Weighted clusters for the mixed-field Ising antiferromagnet on the frustrated bilayer square lattice, J = (1, 1, 1), g = 4, h = 3.5

Spins 1/2 with Pauli matrices X, Y, Z sit on the infinite frustrated bilayer square lattice. Its 2D cell has two sites (A1, A2), and A1(1,0) is A1 shifted by (1,0) cells. Each cell's nine bonds form three symmetry classes:
class 1, J₁ = 1: A1–A1(1,0), A1–A1(0,1), A2–A2(1,0), A2–A2(0,1) (in a layer, making separate nets)
class 2, J₂ = 1: A1–A2 (rungs, making dimers)
class 3, J₃ = 1: A1–A2(1,0), A1–A2(−1,0), A1–A2(0,1), A1–A2(0,−1) (diagonals between the layers, making separate nets)
H = Σ J ZᵢZⱼ − h Σ Xᵢ − g Σ Zᵢ counts each bond once, with g = 4 and h = 3.5. Bound the ground-state energy per site, e.

Bounds are rounded outwards (lower ones down, upper ones up). Gaps and percentages come from the printed numbers.

Let z₁, z₂, z₃ be the means of ⟨ZZ⟩ over each class, x that of ⟨X⟩ over the sites and m that of ⟨Z⟩ over the sites. Then e = 2z₁ + 0.5 z₂ + 2z₃ − 3.5 x − 4m. A site's X term anticommutes with its half of its bonds plus its Z term, of norm 8.5. Their squares add, so e ≥ −√(3.5² + 8.5²) ≥ −9.1924.

Any state bounds e from above. These repeat a unit along the given cell vectors, perhaps with commuting or disjoint gates on top, so that interval arithmetic can evaluate them on the infinite lattice.
optimized unit | repeated by | e ≤
four unentangled spins | (1,1) (1,−1) | −4.6330
four spins with 18 commuting gates exp(−iθSᶻSᶻ), one a bond, in local axes | (1,1) (1,−1) | −4.6550
one 16-site cluster | (2,−2) (1,3) | −4.6489
one 16-site cluster joined by four 4-site gates | (2,2) (2,−2) | −4.6535

For Anderson's cluster bound, spread one cell's total couplings, 4 for z₁, 1 for z₂, 4 for z₃, −7 for x and −8 for m, over the matching terms in a cluster, to make an operator W. Averaged over its symmetry copies, ⟨W⟩ = 2e in the ground state, so e ≥ λ/2 for its lowest eigenvalue λ. The weights can be tuned, and other terms added with weights that cancel over equivalent places, since neither changes that average. These are six of 48 clusters tried with tuned weights, each the best trade-off of bound and simplicity in its size range, except V, picked as a weaker contrast:
I, A1 with four of its nine neighbours: A1, A1(−1,0), A2, A2(−1,0), A1(1,0)
II, a triangle with four of its 13 neighbours: A1, A2, A2(1,0), A2(0,1), A2(0,−1), A1(0,1), A1(0,−1)
III, A1 with eight of its nine neighbours: A1, A1(1,0), A1(−1,0), A1(0,1), A1(0,−1), A2(1,0), A2(−1,0), A2(0,1), A2(0,−1)
IV, a class-2 bond with its eight neighbours: A1, A2, A1(1,0), A1(−1,0), A1(0,1), A1(0,−1), A2(1,0), A2(−1,0), A2(0,1), A2(0,−1)
V, a class-1 square with six of its 20 neighbours: A1, A1(1,0), A1(1,1), A1(0,1), A2(0,1), A2(1,0), A2, A2(1,1), A1(−1,0), A1(1,2)
VI, a tetrahedron with eight of its twelve neighbours: A1, A2, A1(1,0), A2(1,0), A1(0,1), A1(0,−1), A2(0,1), A2(0,−1), A1(1,1), A1(1,−1), A2(1,1), A2(1,−1)

The table has certified lower bounds on e, with the number of free weights in brackets. The gap is from a row's best bound to the best trial state's energy, relative to that energy's magnitude, 4.6550.
cluster | sites | bonds by class | equal weights | tuned weights | added pair terms | added three-site terms | gap | seconds
I | 5 | 3+2+3 | −5.2264 | −4.8453 (13) | −4.8260 (38) | −4.8233 (116) | 3.6% | 0.3
II | 7 | 5+3+5 | −5.9256 | −4.7534 (13) | −4.7487 (43) | −4.7471 (169) | 2.0% | 2
III | 9 | 4+4+4 | −7.3325 | −4.7048 (4) | −4.7015 (17) | −4.7015 (79) | 1.0% | 0.5
IV | 10 | 8+5+8 | −6.5767 | −4.6924 (3) | −4.6905 (8) | −4.6889 (22) | 0.73% | 0.9
V | 10 | 10+4+10 | −5.1948 | −4.7092 (22) | −4.7044 (104) | not run | 1.1% | 7
VI | 12 | 14+6+14 | −4.7542 | −4.6865 (7) | −4.6824 (26) | not run | 0.59% | 5
On VI, tuned weights close 68% of the gap from −4.7542 and added pair terms 4.1%.

Number the sites of IV from 1 to 10. Each row's terms share its weight evenly.
for | terms | equal weight | mean in a ground state of that W | tuned weight
z₁ | 1–3, 1–4, 1–5, 1–6, 2–7, 2–8, 2–9, 2–10 | 4 | −0.882 | 4
z₂ | 1–2 | 0.2 | 0.929 | 0.34
z₂ | 3–7, 4–8, 5–9, 6–10 | 0.8 | 0.833 | 0.66
z₃ | 1–7, 1–8, 1–9, 1–10, 2–3, 2–4, 2–5, 2–6 | 4 | −0.882 | 4
x | 1, 2 | −1.4 | 0.263 | −4.03
x | 3, 4, 5, 6, 7, 8, 9, 10 | −5.6 | 0.407 | −2.97
m | 1, 2 | −1.6 | −0.964 | −4.09
m | 3, 4, 5, 6, 7, 8, 9, 10 | −6.4 | 0.913 | −3.91
Equal weights let m be −0.964 on site 1 but 0.913 on the equivalent site 3. Tuning gives these two terms the weights −2.0 and −0.49, and both means become 0.176 in a mixture of the tuned W's lowest states. With these rounded weights, interval Cholesky factorization proves W ≥ −9.3848, so e ≥ −4.6924.

The best lower bound is the table's entry for VI with added pair terms, whose certificate isn't printed. So −4.6824 ≤ e ≤ −4.6550, which is 0.0220 to 0.0494 below the unentangled state's −4.6330. Diagonalizing 16 sites with periods (2,2) (2,−2) gives an uncertified −4.6619.
uncertified mean | optimum of cluster VI | best trial state | difference × coefficient in e
z₁ | −0.4815 | −0.5353 | −0.1076
z₂ | 0.5012 | 0.5577 | 0.0283
z₃ | −0.4815 | −0.5353 | −0.1076
x | 0.6607 | 0.6162 | 0.1558
m | 0.1736 | 0.1591 | 0.0580
The last column adds up to 0.0269, which differs from cluster VI's gap of 0.0274 owing to rounding.

Retuning cluster IV, without added terms, at other values of g gives these bounds, beside some of its uncertified means:
g | e ≥ | m
1 | −4.4150 | 0.03
2 | −4.4627 | 0.07
3 | −4.5504 | 0.11
5 | −4.9088 | 0.26
6 | −5.2178 | 0.36
8 | −6.1242 | 0.54
Used as a trial state at another g, the original ground state has energy e + (−m)(g − 4), which can't be below that row's bound. Since e ≤ −4.6550, g = 5 gives m ≤ (−4.9088 + 4.6550)/(−1) ≤ 0.254 and g = 3 gives m ≥ (−4.5504 + 4.6550)/1 ≥ 0.104.